Order of two Bloch levels at k = (1/2, 0, 1/2) in a body-centred tetragonal lattice with space group I4₁/amd

A particle in the infinite continuum has H = −∇² + V, with

V = −0.4 C₁ − 0.2 C₂
C₁ = cos x cos z − sin y sin z
C₂ = cos x cos 3z + sin y sin 3z

The coordinates are the phases bᵢ·r of the conventional cell's reciprocal basis, so ∇² = ∂x² + ∂y² + 0.75∂z², with energies in units of ħ²b₁²/2m. Reciprocal vectors G = (h, j, l) have integer entries with h + j + l even, and |G|² = h² + j² + 0.75l².

At Bloch vector k = (1/2, 0, 1/2), sector A is even under (x, y, z) → (x, −y + π, z), and odd under (−x, y + π, −z). Sector B is even under (−x, −y, −z) and (x, −y + π, z). Bound their lowest levels, E_A and E_B, and Δ = E_B − E_A.

Bounds are rounded outwards (lower ones down, upper ones up), and each term in a sum's upper bound is rounded up. Percentages, and bounds on Δ for this V, come from the printed numbers.

Term by term V ≥ −(0.4×2 + 0.2×2) = −1.2, and subdividing the cell proves V ≥ v = −0.609.

Sector A has symmetrized waves of kinetic energy 0.4375, 1.4375, 1.9375, …, of which twelve are needed.

function | kinetic energy t | mean square
f₁ = sin(x/2 + z/2) | 0.4375 | 1/2
f₂ = cos(x/2 − z/2) sin y | 1.4375 | 1/4
f₃ = sin(x/2 − 3z/2) | 1.9375 | 1/2
f₄ = sin(3x/2 − z/2) | 2.4375 | 1/2
f₅ = cos(x/2 + 3z/2) sin y | 2.9375 | 1/4
f₆ = sin(3x/2 + 3z/2) | 3.9375 | 1/2
f₇ = sin(x/2 + 5z/2) | 4.9375 | 1/2
f₈ = cos(x/2 − 5z/2) sin y | 5.9375 | 1/4
f₉ = sin(3x/2 − 5z/2) | 6.9375 | 1/2
f₁₀ = sin(x/2 − 7z/2) | 9.4375 | 1/2
f₁₁ = cos(x/2 + 7z/2) sin y | 10.4375 | 1/4
f₁₂ = sin(3x/2 + 7z/2) | 11.4375 | 1/2

C₁f₁ = −(1/4) f₁ − (1/2) f₂ − (1/4) f₃ + (1/4) f₄ + (1/2) f₅ + (1/4) f₆
C₂f₁ = −(1/4) f₇ + (1/2) f₈ + (1/4) f₉ − (1/4) f₁₀ − (1/2) f₁₁ + (1/4) f₁₂
Vf₁ = 0.1 f₁ + 0.2 f₂ + 0.1 f₃ − 0.1 f₄ − 0.2 f₅ − 0.1 f₆ + 0.05 f₇ − 0.1 f₈ − 0.05 f₉ + 0.05 f₁₀ + 0.1 f₁₁ − 0.05 f₁₂

So f₁ has energy θ = 0.4375 + 0.1 = 0.5375, and squared couplings (after normalization) w₂ = 0.2²/2 = 0.02, w₃ = 0.1² = 0.01, w₄ = 0.1² = 0.01, w₅ = 0.2²/2 = 0.02, w₆ = 0.1² = 0.01, w₇ = 0.05² = 0.0025, w₈ = 0.1²/2 = 0.005, w₉ = 0.05² = 0.0025, w₁₀ = 0.05² = 0.0025, w₁₁ = 0.1²/2 = 0.005 and w₁₂ = 0.05² = 0.0025. Orthogonal to f₁, H ≥ t + v ≥ 1.4375 − 0.609 = 0.8285. By the Schur complement, any E below 0.8285 with Σ w/(t + v − E) ≤ θ − E is a lower bound. At E = 0.448 the sum is 0.02/0.3805 + 0.01/0.8805 + 0.01/1.3805 + 0.02/1.8805 + 0.01/2.8805 + 0.0025/3.8805 + 0.005/4.8805 + 0.0025/5.8805 + 0.0025/8.3805 + 0.005/9.3805 + 0.0025/10.3805 ≤ 0.0526 + 0.0114 + 0.0073 + 0.0107 + 0.0035 + 0.0007 + 0.0011 + 0.0005 + 0.0003 + 0.0006 + 0.0003 = 0.0890, and θ − E = 0.0895, so E_A ≥ 0.448. Temple's inequality, with variance Σw = 0.09 and the second level at least 0.8285, gives 0.5375 − 0.09/0.291 ≥ 0.228. V averages −0.1 in f₂, so f₁ + u f₂ has energy (0.5375 + 0.2 u + 0.66875 u²)/(1 + 0.5 u²), and u = −0.24 gives E_A ≤ 0.514.

Sector B starts at t = 0.4375, 1.4375, 1.9375, …, of which twelve are needed.

function | t | mean square
g₁ = cos(x/2 + z/2) | 0.4375 | 1/2
g₂ = sin(x/2 − z/2) sin y | 1.4375 | 1/4
g₃ = cos(x/2 − 3z/2) | 1.9375 | 1/2
g₄ = cos(3x/2 − z/2) | 2.4375 | 1/2
g₅ = sin(x/2 + 3z/2) sin y | 2.9375 | 1/4
g₆ = cos(3x/2 + 3z/2) | 3.9375 | 1/2
g₇ = cos(x/2 + 5z/2) | 4.9375 | 1/2
g₈ = sin(x/2 − 5z/2) sin y | 5.9375 | 1/4
g₉ = cos(3x/2 − 5z/2) | 6.9375 | 1/2
g₁₀ = cos(x/2 − 7z/2) | 9.4375 | 1/2
g₁₁ = sin(x/2 + 7z/2) sin y | 10.4375 | 1/4
g₁₂ = cos(3x/2 + 7z/2) | 11.4375 | 1/2

C₁g₁ = (1/4) g₁ + (1/2) g₂ + (1/4) g₃ + (1/4) g₄ − (1/2) g₅ + (1/4) g₆
C₂g₁ = (1/4) g₇ − (1/2) g₈ + (1/4) g₉ + (1/4) g₁₀ + (1/2) g₁₁ + (1/4) g₁₂
Vg₁ = −0.1 g₁ − 0.2 g₂ − 0.1 g₃ − 0.1 g₄ + 0.2 g₅ − 0.1 g₆ − 0.05 g₇ + 0.1 g₈ − 0.05 g₉ − 0.05 g₁₀ − 0.1 g₁₁ − 0.05 g₁₂

Here θ = 0.4375 − 0.1 = 0.3375, and w₂ = 0.2²/2 = 0.02, w₃ = 0.1² = 0.01, w₄ = 0.1² = 0.01, w₅ = 0.2²/2 = 0.02, w₆ = 0.1² = 0.01, w₇ = 0.05² = 0.0025, w₈ = 0.1²/2 = 0.005, w₉ = 0.05² = 0.0025, w₁₀ = 0.05² = 0.0025, w₁₁ = 0.1²/2 = 0.005 and w₁₂ = 0.05² = 0.0025. E must stay below 1.4375 − 0.609 = 0.8285. At E = 0.269 the sum is 0.02/0.5595 + 0.01/1.0595 + 0.01/1.5595 + 0.02/2.0595 + 0.01/3.0595 + 0.0025/4.0595 + 0.005/5.0595 + 0.0025/6.0595 + 0.0025/8.5595 + 0.005/9.5595 + 0.0025/10.5595 ≤ 0.0358 + 0.0095 + 0.0065 + 0.0098 + 0.0033 + 0.0007 + 0.0010 + 0.0005 + 0.0003 + 0.0006 + 0.0003 = 0.0683, and θ − E = 0.0685, so E_B ≥ 0.269. Temple's inequality, with variance Σw = 0.09, gives 0.3375 − 0.09/0.491 ≥ 0.154. V averages 0.1 in g₂, so g₁ + u g₂ has energy (0.3375 − 0.2 u + 0.76875 u²)/(1 + 0.5 u²), and u = 0.16 gives E_B ≤ 0.322.

So far −0.245 ≤ Δ ≤ −0.126, which already puts B lower. Now let P project on a sector's n functions of least kinetic energy, listed above or not. Ritz's upper bound ignores the rest. Schur's lower bound keeps the couplings to them, but lowers V to −0.609 among them. Aronszajn's lowers W = V + 0.609 ≥ 0 to WP(PWP)⁻¹PW, and also bounds the second level, which Temple's inequality needs.

sector | n | Ritz (upper) | Schur | Aronszajn | Temple | (upper − best lower)/splitting | time
A | 1 | 0.538 | 0.448 | 0.457 | 0.286 | 43% | 5 ms
A | 3 | 0.504 | 0.481 | 0.482 | 0.435 | 12% | 5 ms
A | 7 | 0.4896 | 0.4858 | 0.4858 | 0.4626 | 2.0% | 5 ms
A | 16 | 0.4873 | 0.4861 | 0.4861 | 0.4752 | 0.64% | 6 ms
A | 37 | 0.486223 | 0.486209 | 0.486209 | 0.485997 | 0.0074% | 9 ms
A | 82 | 0.48621046 | 0.48621033 | 0.48621033 | 0.48620631 | 6.9×10⁻⁵% | 19 ms
B | 1 | 0.338 | 0.269 | 0.277 | 0.174 | 32% | 5 ms
B | 3 | 0.317 | 0.292 | 0.293 | 0.260 | 13% | 5 ms
B | 7 | 0.3006 | 0.2974 | 0.2975 | 0.2832 | 1.6% | 5 ms
B | 16 | 0.2989 | 0.2976 | 0.2976 | 0.2893 | 0.69% | 6 ms
B | 37 | 0.2977094 | 0.2976999 | 0.2977000 | 0.2975866 | 0.0050% | 9 ms
B | 82 | 0.29770048 | 0.29770034 | 0.29770034 | 0.29769736 | 7.4×10⁻⁵% | 18 ms

Hence −0.18851012 ≤ Δ ≤ −0.18850985, and B is lower. Among all the levels at this k (uncertified), E_A is band 2 and E_B is band 1.

First-order perturbation theory gives Δ = −0.2. Second order gives 0.5375 − 0.02/1 − 0.01/1.5 − 0.01/2 − 0.02/2.5 − 0.01/3.5 − 0.0025/4.5 − 0.005/5.5 − 0.0025/6.5 − 0.0025/9 − 0.005/10 − 0.0025/11 ≈ 0.4921 for A, which is provably too high, by about 3.1% of |Δ|. For B it gives 0.3375 − 0.02/1 − 0.01/1.5 − 0.01/2 − 0.02/2.5 − 0.01/3.5 − 0.0025/4.5 − 0.005/5.5 − 0.0025/6.5 − 0.0025/9 − 0.005/10 − 0.0025/11 ≈ 0.2921, which is provably too low, by about 3.0% of |Δ|.

By Hellmann–Feynman, ⟨C⟩ is a level's slope in that term's amplitude. The means in the converged states are uncertified, and the last column is proved.

term | mean in f₁ | in state A | in g₁ | in state B | Δ without the term
C₁ | −1/4 | 0.01 | 1/4 | 0.42 | [−0.000001, 0.000001]
C₂ | 0 | 0.03 | 0 | 0.03 | [−0.190, −0.189]